Randomly cut springs in a harmonic anisotropic triangular lattice: the zero-point energy

Atoms of mass 1 on the infinite anisotropic triangular lattice (parallel chains, joined by zigzag bonds) have one displacement x each. A site has 2 chain bonds and 4 zigzag bonds. A bond costs ½K(x_i − x_j)², with K = 2 (chain) and 1 (zigzag). Independently, with probability 1/2, each zigzag bond is removed.
Bound the quantum ground-state energy per atom, e, with ħ = 1.

Bounds and ranges, including those in percent, are rounded outwards (lower ends down, upper ends up). Gaps and other percentages come from the printed bounds.

Let ξ = 1 or 0 be the factor on a zigzag bond's stiffness, so that ξ_k = ⟨ξᵏ⟩ = 1/2 for every k ≥ 1. With D the force-constant matrix in mass-weighted coordinates, e = ½ tr √D per atom. This is 1.36497 to 1.36500 if every ξ = 1, and 0.90000 to 0.90048 if every ξ = 0. It is jointly concave in the ξ's and, as a trace norm, jointly convex in their square roots. By Jensen's inequality, the uniform crystal with ξ = 1/2 gives e ≤ 1.172, and that with ξ = 1/4 = ⟨√ξ⟩² gives e ≥ 1.055. Raising one ξ lowers D^(−1/2), and with it the slope of e in any other, so e is also concave in the probability. Two pure domains thus give e ≥ 1/2 × 1.36497 + 1/2 × 0.90000 ≥ 1.132.

At most μ₀ = 1 mode per atom can have ω > 0. The moments μ_k = tr Dᵏ per atom are sums over closed walks on the springs. Staying on one has the weight K(1/m_i + 1/m_j), and stepping to another at the same atom ±K/m. Using one zigzag bond j times brings a factor ξ_j:
μ₁ = 4 + 4ξ₁ = 6
μ₂ = 24 + 32ξ₁ + 8ξ₂ + 12ξ₁² = 47
μ₃ = 160 + 288ξ₁ + 96ξ₂ + 120ξ₁² + 16ξ₃ + 72ξ₁ξ₂ + 24ξ₁³ = 411
μ₄ = 1120 + 2560ξ₁ + 1024ξ₂ + 1472ξ₁² + 256ξ₃ + 1024ξ₁ξ₂ + 128ξ₁³ + 32ξ₄ + 192ξ₁ξ₃ + 108ξ₂² + 312ξ₁²ξ₂ + 32ξ₁⁴ = 3812

Now 2e sums ω over the modes, and μ_k sums ω²ᵏ. By Hölder's inequality, e ≤ ½√(μ₀μ₁) ≤ 1.2248 and e ≥ ½√(μ₁³/μ₂) ≥ 1.0718. Polynomials that are nonnegative for ω ≥ 0 and have no odd power beyond ω, summed over the modes, do better:
(ω − 1.5)²(ω − 3)²(ω² + 9ω + 24.75) = ω⁶ − 27ω⁴ + 379.6875ω² − 820.125ω + 501.1875 ≥ 0, so 1640.25e ≤ 501.1875μ₀ + 379.6875μ₁ − 27μ₂ + μ₃, or e ≤ 1.1714.
ω(ω − 2)²(ω − 3)²(31ω³ + 310ω² + 1111ω + 1500) = 31ω⁸ − 842ω⁶ + 8623ω⁴ − 50004ω² + 54000ω ≥ 0, so 108000e ≥ 50004μ₁ − 8623μ₂ + 842μ₃ − 31μ₄, or e ≥ 1.1354.

Such polynomials with n double roots need the moments up to μ_2n, and the best roots are Gauss nodes. The moments are exact, from an expansion in the fluctuations of ξ with the listed number of terms.
n | μ_2n/μ_(2n−1) | terms | e ≥ | e ≤ | gap/upper bound | seconds from n − 1 to n
2 | 9.27 | 133 | 1.1374 | 1.1711 | 2.9% | 0.002
3 | 9.86 | 1043 | 1.1515 | 1.1643 | 1.1% | 0.007
4 | 10.2 | 7746 | 1.1562 | 1.1624 | 0.53% | 0.03
5 | 10.4 | 55540 | 1.1582 | 1.1617 | 0.30% | 0.2
6 | 10.6 | 390374 | 1.15919 | 1.16130 | 0.18% | 2
7 | 10.7 | 2705149 | 1.15973 | 1.16112 | 0.12% | 18
In all, 1.15973 ≤ e ≤ 1.16112.

The random mixture lies 2.3% to 2.6% above two pure domains. At other probabilities, with n = 6:
probability | μ₁ | μ₂ | e ≥ | e ≤ | excess over domains
0.1 | 7.6 | 69.72 | 1.32552 | 1.32701 | 0.5% to 0.7%
0.25 | 7 | 60.75 | 1.26574 | 1.26741 | 1.3% to 1.5%
0.75 | 5 | 34.75 | 1.0404 | 1.0436 | 2.3% to 2.7%
0.9 | 4.4 | 28.12 | 0.9590 | 0.9638 | 1.2% to 1.9%